Rydberg blockade on a 21-site patch of the triangular lattice, at detuning Δ = 1.5

21 atoms sit on a triangular grid of spacing 1 (dots are empty):
   1   .   .   .   .
 2   3   4   .   5
   6   7   8   9  10
11   .   .   .   .
  12  13  14  15  16
17  18  19   .  20
  21   .   .   .   .
A radius of 1.3 blockades 32 pairs. No such pair may be doubly excited. In units of half the Rabi frequency, H = −Σ σˣᵢ − Δk on the allowed configurations, where k counts excited atoms and Δ = 1.5. Bound the lowest energy E₀.

Bounds, including those on Hψ/ψ, ⟨k⟩ and the cliques' levels, are rounded outwards (lower ones down, upper ones up). Widths come from the printed bounds.

Keeping the blockade only inside the cliques {1,2,3}, {4,7,8}, {5,9,10}, {6}, {11,12}, {13,14,19}, {15,16,20}, {17,18,21} enlarges the space, which can only lower the energy. Each clique is then a superatom whose drive grows as √size, with lowest level −(1.5 + √(2.25 + 4×3))/2 > −2.638, −(1.5 + √(2.25 + 4×2))/2 > −2.351 and −(1.5 + √(2.25 + 4×1))/2 = −2, so E₀ ≥ −6×2.638 − 2.351 − 2 = −20.179.

Off-diagonal elements are ≤ 0, so E₀ ≥ min Hψ/ψ for any ψ > 0 (Barta). The N(k) configurations with k excitations leave at most F(k) atoms free to be excited. Take ψ = 1ᵏ. Then Hψ/ψ (last column) is lowest for an excited set that leaves the most free:
k | N | such a set | its free atoms | F | −k − 1.5k − F ≥
0 | 1 | {} | {1…21} | 21 | −21
1 | 21 | {1} | {4…21} | 18 | −20.5
2 | 178 | {1,4} | {5,6,9…21} | 15 | −20
3 | 785 | {1,4,6} | {5,9,10,12…21} | 13 | −20.5
4 | 1938 | {1,4,5,6} | {12…21} | 10 | −20
5 | 2680 | {1,4,6,12,21} | {5,9,10,14,15,16,19,20} | 8 | −20.5
6 | 1948 | {1,4,6,12,19,21} | {5,9,10,15,16,20} | 6 | −21
7 | 604 | {1,4,5,6,12,19,21} | {15,16,20} | 3 | −20.5
8 | 25 | {1,4,5,6,12,14,16,21} | {} | 0 | −20
So this ψ gives E₀ ≥ −21.00. From above, ψ = 1ᵏ weights the rows by N×1ᵏ ≈ 1, 21, 178, 785, 1938, 2680, 1948, 604, 25. The unrounded weights give ⟨k⟩ ≥ 4.889, so E₀ ≤ −(1.5 + 2/1)⟨k⟩ ≤ −17.11.

Now let ψ be any function of k. Barta gives E₀ ≥ −20.56 if every ratio r(k) = ψ(k+1)/ψ(k) has F(k)r(k) ≤ 20.56 − 1.5k − k/r(k−1). Rounding each down:
  r(0) = 20.56/21 → 0.979
  r(1) = (20.56 − 1.5 − 1/0.979)/18 → 1.002
  r(2) = (20.56 − 3 − 2/1.002)/15 → 1.037
  r(3) = (20.56 − 4.5 − 3/1.037)/13 → 1.012
  r(4) = (20.56 − 6 − 4/1.012)/10 → 1.06
  r(5) = (20.56 − 7.5 − 5/1.06)/8 → 1.042
  r(6) = (20.56 − 9 − 6/1.042)/6 → 0.966
  r(7) = (20.56 − 10.5 − 7/0.966)/3 → 0.937
and finally 20.56 − 12 − 8/0.937 ≈ 0.022 ≥ 0. This is a tridiagonal eigenproblem with squared off-diagonals (k+1)F(k) = 21, 36, 45, 52, 50, 48, 42, 24. Rayleigh's upper bound replaces F(k) by its mean (k+1)N(k+1)/N(k), giving 21, 2²×178/21 ≈ 33.9, 3²×785/178 ≈ 39.7, 4²×1938/785 ≈ 39.5, 5²×2680/1938 ≈ 34.6, 6²×1948/2680 ≈ 26.2, 7²×604/1948 ≈ 15.2, 8²×25/604 ≈ 2.65.

Or each excited atom brings its own factor:
atoms | neighbours | factor | true occupation ≈
1, 21 | 1: {2,3} | 1.29 | 0.74
5, 10, 16, 20 | 5: {9,10} | 0.88 | 0.29
11 | 11: {6,12} | 0.92 | 0.06
2, 17 | 2: {1,3,6} | 0.72 | 0.03
4, 19 | 4: {3,7,8} | 1 | 0.45
8, 14 | 8: {4,7,9} | 1 | 0.24
9, 15 | 9: {5,8,10} | 0.88 | 0.12
6, 12 | 6: {2,3,7,11} | 1.29 | 0.66
7, 13 | 7: {3,4,6,8} | 0.72 | 0.03
3, 18 | 3: {1,2,4,6,7} | 0.57 | 0.01
Of the 8180 configurations, none is worse than the first of these three:
  {2,7,11,13,17} excited, {5,9,10,15,16,20} free: −7.5 − 4/0.72 − 1/0.92 − 6×0.88 ≥ −19.423
  {2,7,9,11,13,17} excited, {15,16,20} free: −9 − 4/0.72 − 1/0.88 − 1/0.92 − 3×0.88 ≥ −19.419
  {2,5,7,11,13,17} excited, {15,16,20} free: −9 − 4/0.72 − 1/0.88 − 1/0.92 − 3×0.88 ≥ −19.419
So E₀ ≥ −19.423, against −21.00 with one factor.

Barta's and Rayleigh's bounds, each optimized separately, with parameters counted after symmetry and widths relative to the 5.8705 that driving provably gains below −12:
  ψ(k), from the two tridiagonal eigenvalues (8 parameters): [−20.5531, −17.1425], 58%
  a factor per excited atom (10 parameters): [−19.3813, −17.8216], 27%
  × a function of k (17 parameters): [−19.1448, −17.8250], 22%
  × a factor per free atom (25 parameters, 0.4 s): [−18.1627, −17.8636], 5.1%
  × pair factors at distance 2 in the blockade graph (34 parameters, 0.6 s): [−18.0684, −17.8649], 3.5%
  eigenvector (all 8180 configurations): [−17.8706, −17.8705]

Elsewhere ψ(k) gives [−4.54, −4.35] at Δ = −4, [−12.89, −11.07] at Δ = 0, [−23.60, −19.75] at Δ = 2 and [−161.20, −160.13] at Δ = 20. For large Δ the ends approach −8Δ − 24/Δ and −8Δ − 2.65/Δ.